Order of two Bloch levels at Γ in a simple cubic lattice with space group Pm3̄m

A particle in the infinite continuum has H = −∇² + V, with

V = −0.2 C₁ + 0.2 C₂
C₁ = cos x + cos y + cos z
C₂ = cos 2x cos y cos z + cyclic

Lengths are in units of a/2π and energies of (2πħ/a)²/2m, for a cube of side a. Reciprocal vectors G = (h, j, l) have integer entries, and |G|² = h² + j² + l².

At Bloch vector k = (0, 0, 0), sector A is even under (x, y, z) → (z, y, x) and (x, y, −z), and odd under (x, −y, z). Sector B is even under (−x, y, z), and odd under (−y, −x, z) and (y, x, −z). Bound their lowest levels, E_A and E_B, and Δ = E_B − E_A. “+ cyclic” adds the two images, under x → y → z → x, of all the terms before it in its sum.

Bounds are rounded outwards (lower ones down, upper ones up), and each term in a sum's upper bound is rounded up. Percentages and bounds on Δ come from the printed numbers.

Term by term V ≥ −(0.2×3 + 0.2×3) = −1.2, and subdividing the cell proves V ≥ v = −0.626.

Sector A has symmetrized waves of kinetic energy 1, 2, 3, …, of which six are needed.

function | kinetic energy t | mean square
f₁ = sin y | 1 | 1/2
f₂ = cos x sin y + sin y cos z | 2 | 1/2
f₃ = cos x sin y cos z | 3 | 1/8
f₄ = sin 2y | 4 | 1/2
f₅ = cos 2x sin 2y cos z + cos x sin 2y cos 2z | 9 | 1/4
f₆ = cos x sin 3y cos z | 11 | 1/8

C₁f₁ = f₂ + (1/2) f₄
C₂f₁ = −(1/2) f₃ + (1/2) f₅ + (1/2) f₆
Vf₁ = −0.2 f₂ − 0.1 f₃ − 0.1 f₄ + 0.1 f₅ + 0.1 f₆

So f₁ has energy θ = 1, and squared couplings (after normalization) w₂ = 0.2² = 0.04, w₃ = 0.1²/4 = 0.0025, w₄ = 0.1² = 0.01, w₅ = 0.1²/2 = 0.005 and w₆ = 0.1²/4 = 0.0025. W = V − v is nonnegative with mean 0.626 in f₁, so Cauchy–Schwarz gives W ≥ |Wf₁⟩⟨Wf₁|/⟨f₁, Wf₁⟩ (Aronszajn). This rank-one term lifts the lowest level of −∇² + v from 0.374 to at least E, for any E between that and the next level, 1.374, at which Σ w/(t + v − E) ≤ 0.626²/(E − 0.374) − 0.626. At E = 0.917 the left side is 0.04/0.457 + 0.0025/1.457 + 0.01/2.457 + 0.005/7.457 + 0.0025/9.457 ≤ 0.0876 + 0.0018 + 0.0041 + 0.0007 + 0.0003 = 0.0945 and the right is at least 0.0956, so E_A ≥ 0.917. V averages −0.05 in f₂, so f₁ + u f₂ has energy (1 − 0.4 u + 1.95 u²)/(1 + u²), and u = 0.2 gives E_A ≤ 0.960.

Sector B starts at t = 1, 2, 4, …, of which seven are needed.

function | t | mean square
g₁ = cos x − cos y | 1 | 1
g₂ = cos x cos z − cos y cos z | 2 | 1/2
g₃ = cos 2x − cos 2y | 4 | 1
g₄ = cos 2x cos z − cos 2y cos z | 5 | 1/2
g₅ = cos x cos 2z − cos y cos 2z | 5 | 1/2
g₆ = cos 2x cos y cos 2z − cos x cos 2y cos 2z | 9 | 1/4
g₇ = cos 3x cos y cos z − cos x cos 3y cos z | 11 | 1/4

C₁g₁ = g₂ + (1/2) g₃
C₂g₁ = −(1/2) g₄ − (1/2) g₅ + (1/2) g₆ + (1/2) g₇
Vg₁ = −0.2 g₂ − 0.1 g₃ − 0.1 g₄ − 0.1 g₅ + 0.1 g₆ + 0.1 g₇

Here θ = 1, and w₂ = 0.2²/2 = 0.02, w₃ = 0.1² = 0.01, w₄ = 0.1²/2 = 0.005, w₅ = 0.1²/2 = 0.005, w₆ = 0.1²/4 = 0.0025 and w₇ = 0.1²/4 = 0.0025. Now W has mean 0.626, and E = 0.949 lies between 0.374 and 1.374. The sum is 0.02/0.425 + 0.01/2.425 + 0.01/3.425 + 0.0025/7.425 + 0.0025/9.425 ≤ 0.0471 + 0.0042 + 0.0030 + 0.0004 + 0.0003 = 0.0550, against 0.626²/0.575 − 0.626 ≥ 0.0555, so E_B ≥ 0.949. V averages −0.05 in g₂, so g₁ + u g₂ has energy (1 − 0.2 u + 0.975 u²)/(1 + 0.5 u²), and u = 0.21 gives E_B ≤ 0.980.

So far −0.011 ≤ Δ ≤ 0.063, which leaves the order open. Now let P project on a sector's n functions of least kinetic energy, listed above or not. Ritz's upper bound ignores the rest. Schur's lower bound keeps the couplings to them, but lowers V to −0.626 among them. Aronszajn's lowers W = V + 0.626 ≥ 0 to WP(PWP)⁻¹PW, and also bounds the second level, which Temple's inequality needs.

sector | n | Ritz (upper) | Schur | Aronszajn | Temple | (upper − best lower)/splitting | time
A | 1 | 1.000 | 0.907 | 0.917 | 0.882 | 422% | 4 ms
A | 3 | 0.9558 | 0.9504 | 0.9505 | 0.9370 | 27% | 4 ms
A | 8 | 0.95227 | 0.95127 | 0.95128 | 0.94432 | 5.0% | 5 ms
A | 19 | 0.951357 | 0.951340 | 0.951341 | 0.951153 | 0.081% | 6 ms
A | 44 | 0.95134166 | 0.95134163 | 0.95134163 | 0.95134118 | 0.00015% | 10 ms
B | 1 | 1.000 | 0.945 | 0.949 | 0.899 | 259% | 4 ms
B | 3 | 0.9755 | 0.9703 | 0.9704 | 0.9547 | 26% | 5 ms
B | 7 | 0.97162 | 0.97096 | 0.97097 | 0.96620 | 3.3% | 5 ms
B | 17 | 0.9710216 | 0.9710118 | 0.9710119 | 0.9708968 | 0.049% | 6 ms
B | 40 | 0.97101232 | 0.97101230 | 0.97101230 | 0.97101207 | 0.00010% | 7 ms

Hence 0.01967064 ≤ Δ ≤ 0.01967069, and A is lower. Among all the levels at this k (uncertified), E_A is shared by bands 2 to 4 and E_B is shared by bands 5 and 6.

First-order perturbation theory gives Δ = 0, missing the splitting. Second order gives 1 − 0.04/1 − 0.0025/2 − 0.01/3 − 0.005/8 − 0.0025/10 ≈ 0.9545 for A, which is provably too high, by about 16% of |Δ|. For B it gives 1 − 0.02/1 − 0.01/3 − 0.01/4 − 0.0025/8 − 0.0025/10 ≈ 0.9736, which is provably too high, by about 13% of |Δ|.

Against E_B ≈ 0.9710123, at n = 7 the Ritz value, 0.9716115, is 0.0005992 too high and the Schur bound, 0.9709675, is 0.0000448 too low. The omitted part of the state has mean kinetic energy 9.8 and mean potential −0.02 (uncertified), where the bound assumes −0.626. Giving every omitted function the least of their kinetic energies, 8, makes the Schur bound 0.9707749, which multiplies its error by 5.3. Using the floor −1.2 instead makes the Schur bound 0.9709187, which multiplies its error by 2.1.